Forces and potentials from energy bounds for ¹A₁ and ³A₁ in two electrons on charges 1, 1/2, 1/2, 1/2 and 1/2 (trigonal bipyramid, R = 3 bohr)

Two electrons move in the continuum around fixed point charges: X(1) and X(2) are the poles of a trigonal bipyramid with every edge R, and X(3), X(4) and X(5) go round its equator, where R = 3. In atomic units Ĥ = h₁ + h₂ + 1/r₁₂, with h = −∇²/2 − 1/r_X(1) − (1/2)/r_X(2) − (1/2)/r_X(3) − (1/2)/r_X(4) − (1/2)/r_X(5). Energies omit the Coulomb energy among the centres, 6·(1/4)/3 + 3·(1/2)/3 + (1/2)/4.899 ≈ 1.102. The point group is C3v, with X(1) at (0, 0, 2.04), X(2) at (0, 0, −2.86) and X(3) at (1.73, 0, −0.41) and the others placed by symmetry. In each of the sectors ¹A₁ (totally symmetric) and ³A₁, the levels are E₀ ≤ E₁ ≤ …, with each multiplet counted once. What does an enclosure of E₀ prove about the exact state?

Bounds are rounded outwards (lower ones and ρ down, upper ones up), and the factor 2λ + 2c − s is rounded up. Relative widths come from the printed numbers.

Certified lower bounds on the levels of h include −1.1649 (1a₁), −0.9027 (2a₁), −0.5989 (3a₁) and −0.5112 (4a₁). Their sums bound the levels of Ĥ, as the repulsion is positive. Bazley's projection, 1/r₁₂ ≥ (Q r₁₂ Q)⁻¹ with Q spanned by the pairs of 37 orbitals, restores part of it:

sector | some low configurations without repulsion | Bazley's E₀ ≥ | Bazley's E₁ ≥
¹A₁ | (1a₁)² −2.3298, 1a₁ 2a₁ −2.0676, (2a₁)² −1.8054 | −1.9061 | −1.6454
³A₁ | 1a₁ 2a₁ −2.0676, 1a₁ 3a₁ −1.7638, 1a₁ 4a₁ −1.6761 | −1.7832 | −1.5100

A normalized ψ of K correlated Gaussians has λ = ⟨Ĥ⟩ and r = (Ĥ − λ)ψ. Even with half its kinetic energy, h is certified to stay above −1.77. So with T the electrons' kinetic energy and any s > 0, Ĥ + c ≥ (T + s)/2 for c = 3.54 + s/2. Given ρ ≤ E₁ and μ ≥ ⟨r|(Ĥ + c)⁻¹|r⟩, the weighted Temple inequality bounds λ − E₀ by ε = μ(ρ + c)/(ρ − λ). Where Bazley's bound on E₀ is closer, ε is the distance to that. The part χ of ψ orthogonal to the exact state lies above ρ and has ⟨χ|Ĥ − E₀|χ⟩ ≤ ε, so ‖χ‖² ≤ b = ε/(ρ − λ) and ⟨χ|T|χ⟩ ≤ τ = 2ε + (2λ + 2c − s)b. By hydrogen's inequality ⟨χ|1/r|χ⟩ ≤ ‖χ‖‖∇χ‖, its 1/r₁₂ is at most √(bτ), and its Σ1/r over both electrons twice that. For an operator A ≥ 0, √⟨A⟩ obeys the triangle inequality, so the exact mean lies between the two values (√⟨ψ|A|ψ⟩ ± √⟨χ|A|χ⟩)², once the larger is divided by 1 − b. Each step is rounded outwards, with μ covering the rounding of λ, and each ± has one more unit in its last digit for the rounding of the root before it.

¹A₁ has ρ = −1.646, s = 1 and c = 4.04. Some smaller bases give:

K | λ | μ | ε | b | τ | √(T in ψ) ± √τ | exact T
16 | −1.8956 | 0.00314 | 0.0105 | 0.0421 | 0.160 | 0.802 ± 0.401 | [0.1, 1.6]
32 | −1.89684 | 0.000593 | 0.00566 | 0.0226 | 0.0857 | 0.803 ± 0.294 | [0.25, 1.24]
64 | −1.897073 | 9.06×10⁻⁵ | 0.000864 | 0.00345 | 0.0131 | 0.803 ± 0.116 | [0.47, 0.85]

At K = 128 (63 s), λ = −1.8971029 and μ = 1.03×10⁻⁵. Rounding up, ε = 0.0000982, b = 0.0000982/0.2511029 = 0.000392, τ = 2·0.0000982 + 3.29·0.000392 = 0.00149 and √(bτ) = 0.000765.

A | mean in ψ | its root ± √(bound in χ) | exact mean | relative width
T | 0.64445 | 0.8028 ± 0.0388 | [0.58, 0.71] | 20%
1/r₁₂ | 0.35522 | 0.5960 ± 0.0278 | [0.322, 0.390] | 19%
Σ1/r_X(1) | 1.29050 | 1.1360 ± 0.0393 | [1.20, 1.39] | 15%
Σ1/r_X(2) | 0.63790 | 0.7987 ± 0.0393 | [0.57, 0.71] | 22%
Σ1/r_X(3) | 0.85822 | 0.9264 ± 0.0393 | [0.78, 0.94] | 19%

³A₁ has ρ = −1.51, s = 1 and c = 4.04. Some smaller bases give:

K | λ | μ | ε | b | τ | √(T in ψ) ± √τ | exact T
16 | −1.7792 | 0.00264 | 0.0040 | 0.0149 | 0.0606 | 0.911 ± 0.248 | [0.43, 1.37]
32 | −1.78030 | 0.000489 | 0.00290 | 0.0108 | 0.0439 | 0.912 ± 0.211 | [0.49, 1.28]
64 | −1.780487 | 7.60×10⁻⁵ | 0.000711 | 0.00263 | 0.0107 | 0.912 ± 0.105 | [0.65, 1.04]

At K = 128 (63 s), λ = −1.7805129 and μ = 9.46×10⁻⁶. Rounding up, ε = 0.0000885, b = 0.0000885/0.2705129 = 0.000328, τ = 2·0.0000885 + 3.52·0.000328 = 0.00134 and √(bτ) = 0.000663.

A | mean in ψ | its root ± √(bound in χ) | exact mean | relative width
T | 0.83106 | 0.9116 ± 0.0368 | [0.76, 0.90] | 17%
1/r₁₂ | 0.26783 | 0.5175 ± 0.0259 | [0.241, 0.296] | 21%
Σ1/r_X(1) | 1.31117 | 1.1451 ± 0.0366 | [1.22, 1.40] | 14%
Σ1/r_X(2) | 0.75735 | 0.8703 ± 0.0366 | [0.69, 0.83] | 18%
Σ1/r_X(3) | 0.79304 | 0.8905 ± 0.0366 | [0.72, 0.86] | 18%

The total energy E is E₀ ∈ [λ − ε, λ] plus the centres' own [1.1020, 1.1021]. The virial theorem gives the force on a uniform stretch, −R dE/dR = E + ⟨T⟩:

state | E | E + ⟨T⟩ | dE/dR | the frame tends to
¹A₁ | [−0.7953, −0.7950] | [−0.2153, −0.0850] | [0.028, 0.072] | shrink
³A₁ | [−0.6787, −0.6784] | [0.0813, 0.2216] | [−0.074, −0.027] | expand

The exact means are ordered (with overlapping ones in braces) as follows.
T: ¹A₁ < ³A₁
1/r₁₂: ³A₁ < ¹A₁
Σ1/r_X(1): {¹A₁, ³A₁}
Σ1/r_X(2): {¹A₁, ³A₁}
Σ1/r_X(3): {³A₁, ¹A₁}